A particle in a polyiamond of 27 triangles

·· ·· ·· ·· ·· ·· ·· ·· ▲A
·· ·· ▼B ▲C ▼D ▲E ▼F ▲G ▼H
·· ·· ▲I ▼J ▲K ▼L ▲M ▼N ▲O
▼P ▲Q ▼R ▲S ▼T ▲U ▼V ·· ▼W
▲X ▼Y ·· ▼Z ▲a ·· ·· ·· ··

These equilateral triangles of side 1 are joined along their common edges. Bound the lowest eigenvalue λ₁ of the continuum −∇² with hard walls. Then enclose the next levels.

Bounds are rounded outwards (lower ones down, upper ones up), and the tabulated levels μ are rounded down. Gaps and ratios come from the printed bounds.

The area is 27√3/4, so Faber–Krahn gives λ₁ ≥ 1.554. Along the three lattice directions, chord lengths ℓ are at most (4, 4, 3) in C, D, E, F, G, I, J, K, L, M, N, R, S, T, U and V; (4, 4, 2) in Q; (4, 4, 1) in H. Each chord costs at least π²/ℓ², |∇ψ|² is 2/3 of the three squared derivatives' sum, and no triangle, listed or not, has a smaller Σ1/ℓ² than the first, so λ₁ ≥ (2π²/3)(1/16 + 1/16 + 1/9) ≥ 1.553.

Crouzeix–Raviart functions are linear on each triangle and match only at edge midpoints. Their lowest level μ obeys μu = 16u − 4s, where s sums u over the other edges of an edge's two triangles. By Collatz–Wielandt, the largest s/u for any positive u on the 30 inner edges bounds μ from below:

edge | u | s | s/u ≤
AH | 8 | 26 | 3.250
BC | 30 | 40 + 61 = 101 | 3.367
CD | 40 | 30 + 61 + 48 = 139 | 3.475
CJ | 61 | 30 + 40 + 55 + 87 = 212 | 3.476
DE | 48 | 40 + 47 + 80 = 167 | 3.480
EF | 47 | 48 + 80 + 34 = 162 | 3.447
EL | 80 | 48 + 47 + 98 + 84 = 277 | 3.463
FG | 34 | 47 + 26 + 45 = 118 | 3.471
GH | 26 | 8 + 34 + 45 = 87 | 3.347
GN | 45 | 34 + 26 + 62 + 34 = 156 | 3.467
IJ | 55 | 61 + 42 + 87 = 190 | 3.455
IR | 42 | 55 + 37 + 53 = 145 | 3.453
JK | 87 | 61 + 55 + 98 + 88 = 302 | 3.472
KL | 98 | 80 + 87 + 88 + 84 = 339 | 3.460
KT | 88 | 87 + 98 + 67 + 54 = 306 | 3.478
LM | 84 | 80 + 98 + 62 + 51 = 291 | 3.465
MN | 62 | 45 + 84 + 51 + 34 = 214 | 3.452
MV | 51 | 84 + 62 + 31 = 177 | 3.471
NO | 34 | 45 + 62 + 10 = 117 | 3.442
OW | 10 | 34 | 3.400
PQ | 16 | 37 + 17 = 54 | 3.375
QR | 37 | 42 + 16 + 17 + 53 = 128 | 3.460
QY | 17 | 16 + 37 + 5 = 58 | 3.412
RS | 53 | 42 + 37 + 67 + 38 = 184 | 3.472
ST | 67 | 88 + 53 + 38 + 54 = 233 | 3.478
SZ | 38 | 53 + 67 + 11 = 131 | 3.448
TU | 54 | 88 + 67 + 31 = 186 | 3.445
UV | 31 | 51 + 54 = 105 | 3.388
XY | 5 | 17 | 3.400
Za | 11 | 38 | 3.455

So μ ≥ 16 − 4×167/48 = 25/12, from DE. Liu's bound 1/λ₁ ≤ 1/μ + (0.1893h)² allows for what such functions miss on triangles of side h. With h = 1 it gives λ₁ ≥ 1.938. From above, take a continuous piecewise linear ψ with these values on the lattice with h = 1/2, where dots lie on the wall:

                                     ·
                                   ·   ·
         ·   ·   ·   ·   ·   ·   ·   1   ·
           ·   4   8  10   9   6   3   ·
             ·  11  17  17  13   7   ·
           ·  10  17  20  17  10   4   ·
 ·   ·   ·   7  13  17  16  10   ·   1   ·
   ·   1   3   7  10  10   7   ·   ·   ·
     ·   1   ·   4   ·   ·   ·       ·
   ·   0   ·   ·   1   ·
 ·   ·   ·       ·   ·   ·

With Σψ² = 3608 and Σψψ′ = 9121 over neighbouring pairs, λ₁ ≤ 32(10824 − 9121)/(10824 + 9121) ≤ 2.733. On finer meshes, the same two methods give:

h | edges | μ | lower | upper | gap/upper | time
1/2 | 141 | 2.3728 | 2.323 | 2.722 | 15% | 10 ms
1/4 | 606 | 2.4577 | 2.444 | 2.582 | 5.3% | 30 ms
1/8 | 2508 | 2.490 | 2.486 | 2.537 | 2.0% | 60 ms
1/16 | 10200 | 2.502 | 2.501 | 2.521 | 0.79% | 1.1 s (also bounding λ₂ to λ₉)

The finest mesh also proves λ₂ ≥ ρ = 4.99. For a normalized trial state u of energy Λ < ρ and a field σ with div σ = −Λu, let η² = ∫|σ − ∇u|². Lehmann–Goerisch gives 1/λ₁ ≤ 1/Λ + ρη²/(Λ²(ρ − Λ)).

degree | triangles | η² | lower | upper Λ | gap/upper | time
2 | 108 | 0.033 | 2.469 | 2.535 | 2.6% | 20 ms
4 | 108 | 0.0081 | 2.499 | 2.5161 | 0.68% | 30 ms
2 | 268, graded | 0.0050 | 2.505 | 2.516 | 0.44% | 30 ms
4 | 428, graded | 3.9×10⁻⁵ | 2.511005 | 2.5110843 | 0.0032% | 90 ms

With λ₆ ≥ 11.5 and five trial states of degree 4, the matrix form of the same bound gives:

level | Liu, h = 1/16 | lower | upper | upper over λ₁'s
2 | 4.999 | 5.03037 | 5.03084 | 2.00
3 | 7.014 | 7.05254 | 7.05325 | 2.81
4 | 8.040 | 8.07957 | 8.08036 | 3.22
5 | 10.74 | 10.8102 | 10.8170 | 4.31